Weighted clusters for the spin-1/2 Heisenberg model in a field on the line graph of the kagome lattice, J = (1, 1, 1), h = 3

Spins 1/2 sit on the infinite line graph of the kagome lattice (a site on each of its bonds, with two sites joined if those bonds meet). Its 2D cell has six sites (A1 to A6), and A2(0,1) is A2 shifted by (0,1) cells. Each cell's 18 bonds form three symmetry classes:
class 1, J₁ = 1: A1–A3, A1–A5, A2–A4, A2–A6, A3–A5, A4–A6 (making triangles)
class 2, J₂ = 1: A1–A2, A1–A2(0,1), A3–A4, A3–A4(1,0), A5–A6(1,0), A5–A6(0,1) (making chains)
class 3, J₃ = 1: A1–A4, A1–A6(0,1), A2–A3, A2–A5(0,−1), A3–A6(1,0), A4–A5(−1,0) (making hexagons)
H = Σ J Sᵢ·Sⱼ − h Σ Sᶻᵢ counts each bond once, with h = 3 and ħ = 1. Bound the ground-state energy per site, e.

Bounds are rounded outwards (lower ones down, upper ones up), and a tiny safety margin can shift even round values. Unless stated otherwise, gaps and percentages come from the printed numbers.

Let c₁, c₂, c₃ be the means of ⟨S·S⟩ over each class and m that of ⟨Sᶻ⟩ over the sites. Then e = c₁ + c₂ + c₃ − 3m. Let each bond take the field 0.5 |J| from each end. One bond splits by its total Sᶻ, with levels −0.75, 0.25, −0.25, 0.75. Term by term, e ≥ −3 × 0.75 = −2.2500.

Any state bounds e from above. These repeat a unit along the given cell vectors, perhaps with commuting or disjoint gates on top, so that interval arithmetic can evaluate them on the infinite lattice.
optimized unit | repeated by | e ≤
six unentangled spins | (1,0) (0,1) | −0.8125 + 10⁻⁶
six spins with 18 commuting gates exp(−iθSᶻSᶻ), one a bond, in local axes | (1,0) (0,1) | −0.8491
one 16-site and one 8-site cluster | (2,0) (0,2) | −0.8856
one 16-site and one 8-site cluster joined by five 4-site gates | (2,0) (0,2) | −0.8980

For Anderson's cluster bound, spread one cell's total couplings, 6 for c₁, 6 for c₂, 6 for c₃ and −18 for m, over the matching terms in a cluster, to make an operator W. Averaged over its symmetry copies, ⟨W⟩ = 6e in the ground state, so e ≥ λ/6 for its lowest eigenvalue λ. The weights can be tuned, and other terms added with weights that cancel over equivalent places, since neither changes that average. These are six of 50 clusters tried with tuned weights, each the best trade-off of bound and simplicity in its size range, except V, picked as a weaker contrast:
I, a tetrahedron: A1, A2, A3, A4
II, A1 with its six neighbours: A1, A3, A5, A4, A6(0,1), A2, A2(0,1)
III, a class-1 triangle with its six neighbours: A1, A3, A5, A2, A4, A2(0,1), A4(1,0), A6(1,0), A6(0,1)
IV, A1 with its six neighbours and five further sites: A1, A3, A5, A4(1,0), A6(1,0), A2(1,0), A4, A6(0,1), A2, A2(0,1), A1(1,0), A1(1,−1)
V, a class-1 triangle with its six neighbours and three further sites: A1, A3, A5, A2, A4, A2(0,1), A4(1,0), A6(1,0), A6(0,1), A6, A2(1,0), A4(0,1)
VI, a tetrahedron with its ten neighbours: A1, A2, A3, A4, A5, A6, A5(−1,0), A5(0,−1), A6(1,0), A6(0,1), A1(0,−1), A2(0,1), A3(−1,0), A4(1,0)

The table has certified lower bounds on e, with the number of free weights in brackets. The gap is from a row's best bound to the best trial state's energy, relative to that energy's magnitude, 0.8980.
cluster | sites | bonds by class | equal weights | tuned weights | added pair terms | added three-site terms | gap | seconds
I | 4 | 2+2+2 | −1.0001 | none free | none free | none free | 11% | <0.1
II | 7 | 5+4+4 | −1.1410 | −0.9758 (7) | −0.9726 (17) | −0.9669 (39) | 7.7% | 0.6
III | 9 | 6+6+6 | −1.1164 | −0.9540 (2) | −0.9522 (4) | −0.9503 (8) | 5.8% | 0.9
IV | 12 | 8+8+8 | −1.1075 | −0.9506 (16) | −0.9436 (60) | not run | 5.1% | 5
V | 12 | 12+6+6 | −1.2902 | −0.9538 (4) | −0.9434 (10) | −0.9401 (32) | 4.7% | 5
VI | 14 | 10+10+10 | −1.1020 | −0.9377 (9) | −0.9328 (33) | not run | 3.9% | 13
On VI, tuned weights close 81% of the gap from −1.1020 and added pair terms 2.4%.

Number the sites of VI from 1 to 14. Each row's terms share its weight evenly.
for | terms | equal weight | mean in a ground state of that W | tuned weight
c₁ | 1–3, 2–4 | 1.2 | 0.238 | 2.56
c₁ | 1–5, 2–6, 3–5, 4–6 | 2.4 | −0.393 | 2.22
c₁ | 7–13, 8–11, 9–14, 10–12 | 2.4 | 0.250 | 1.22
c₂ | 1–2, 3–4 | 1.2 | −0.316 | 2.51
c₂ | 1–12, 2–11, 3–14, 4–13 | 2.4 | 0.046 | 2.34
c₂ | 5–9, 5–10, 6–7, 6–8 | 2.4 | −0.182 | 1.15
c₃ | 1–4, 2–3 | 1.2 | −0.316 | 2.51
c₃ | 1–10, 2–8, 3–9, 4–7 | 2.4 | 0.046 | 2.34
c₃ | 5–12, 5–14, 6–11, 6–13 | 2.4 | −0.182 | 1.15
m | 1, 2, 3, 4 | −36/7 | 0.132 | −11.09
m | 5, 6 | −18/7 | −0.197 | −2.14
m | 7, 8, 9, 10 | −36/7 | 0.483 | −2.39
m | 11, 12, 13, 14 | −36/7 | 0.483 | −2.38
Equal weights let m be −0.197 on site 5 but 0.483 on the equivalent site 7. Tuning gives these two terms the weights −1.1 and −0.60, and both means become 0.279 in a mixture of the tuned W's lowest states. For total Sᶻ = 2, 3, 4, 5, 6, W's lowest levels are −5.3674, −5.6243, −5.6279, −5.5690, −5.3710, and no other sector goes below the least of them. With these rounded weights, interval Cholesky factorization proves W ≥ −5.6279, so e ≥ −0.9380. The table's −0.9377 comes from a separate certificate, with the weights tuned to seven decimals.

That optimum still tells apart operators that the lattice makes equivalent. Added terms equalize the sets (a) and (b) in turn, each the best of up to four tried, using four of the 24 further free weights.
set | added terms | mean just before its turn | weight
(a) | SˣSˣ + SʸSʸ on 1–3, 2–4 | −0.006 | −1.397
(a) | SˣSˣ + SʸSʸ on 1–5, 2–6, 3–5, 4–6 | −0.001 | −0.076
(a) | SˣSˣ + SʸSʸ on 7–13, 8–11, 9–14, 10–12 | 0.011 | 1.473
(b) | Sᶻ₁Sᶻ₆, Sᶻ₂Sᶻ₅, Sᶻ₃Sᶻ₆, Sᶻ₄Sᶻ₅ | 0.111 | −0.684
(b) | Sᶻ₁Sᶻ₉, Sᶻ₂Sᶻ₇, Sᶻ₃Sᶻ₁₀, Sᶻ₄Sᶻ₈ | 0.126 | 0.342
(b) | Sᶻ₁Sᶻ₁₄, Sᶻ₂Sᶻ₁₃, Sᶻ₄Sᶻ₁₁, Sᶻ₃Sᶻ₁₂ | 0.126 | 0.342
The 13 earlier weights are now 3.375, 2.699, −0.074, 2.099, 2.523, 1.378, 2.099, 2.523, 1.378, −11.025, −2.625, −2.175, −2.175. With this rounding, W ≥ −5.6040, so e ≥ −0.9340, a gain of 0.004. With unrounded weights, the two steps bring 70% and 30% of the gain. The table's −0.9328 comes from a separate certificate, with all 33 free weights tuned to seven decimals.

The best lower bound is the table's entry for VI with added pair terms, whose certificate isn't printed. So −0.9328 ≤ e ≤ −0.8980, which is 0.0855 to 0.1203 below the unentangled state's −0.8125.
uncertified mean | optimum of cluster VI | best trial state | difference × coefficient in e
c₁ | 0.0221 | 0.0103 | −0.0118
c₂ | −0.0542 | −0.0110 | 0.0432
c₃ | −0.0542 | −0.0223 | 0.0319
m | 0.2822 | 0.2917 | −0.0285
The last column adds up to 0.0348, which is cluster VI's gap.

Retuning cluster IV, without added terms, at other values of h gives these bounds, beside its uncertified means:
h | e ≥ | c₁ | c₂ | c₃ | m
0 | −0.5460 | −0.05 | −0.27 | −0.23 | 0.00
1 | −0.5912 | −0.02 | −0.30 | −0.19 | 0.09
2 | −0.7145 | 0.06 | −0.35 | −0.09 | 0.16
4 | −1.2501 | 0.08 | 0.05 | 0.05 | 0.36
5 | −1.7501 | 0.25 | 0.25 | 0.25 | 0.50
7 | −2.7501 | 0.25 | 0.25 | 0.25 | 0.50
Used as a trial state at another h, the original ground state has energy e + (−m)(h − 3), which can't be below that row's bound. Since e ≤ −0.8980, h = 4 gives m ≤ (−1.2501 + 0.8980)/(−1) ≤ 0.353 and h = 2 gives m ≥ (−0.7145 + 0.8980)/1 ≥ 0.183.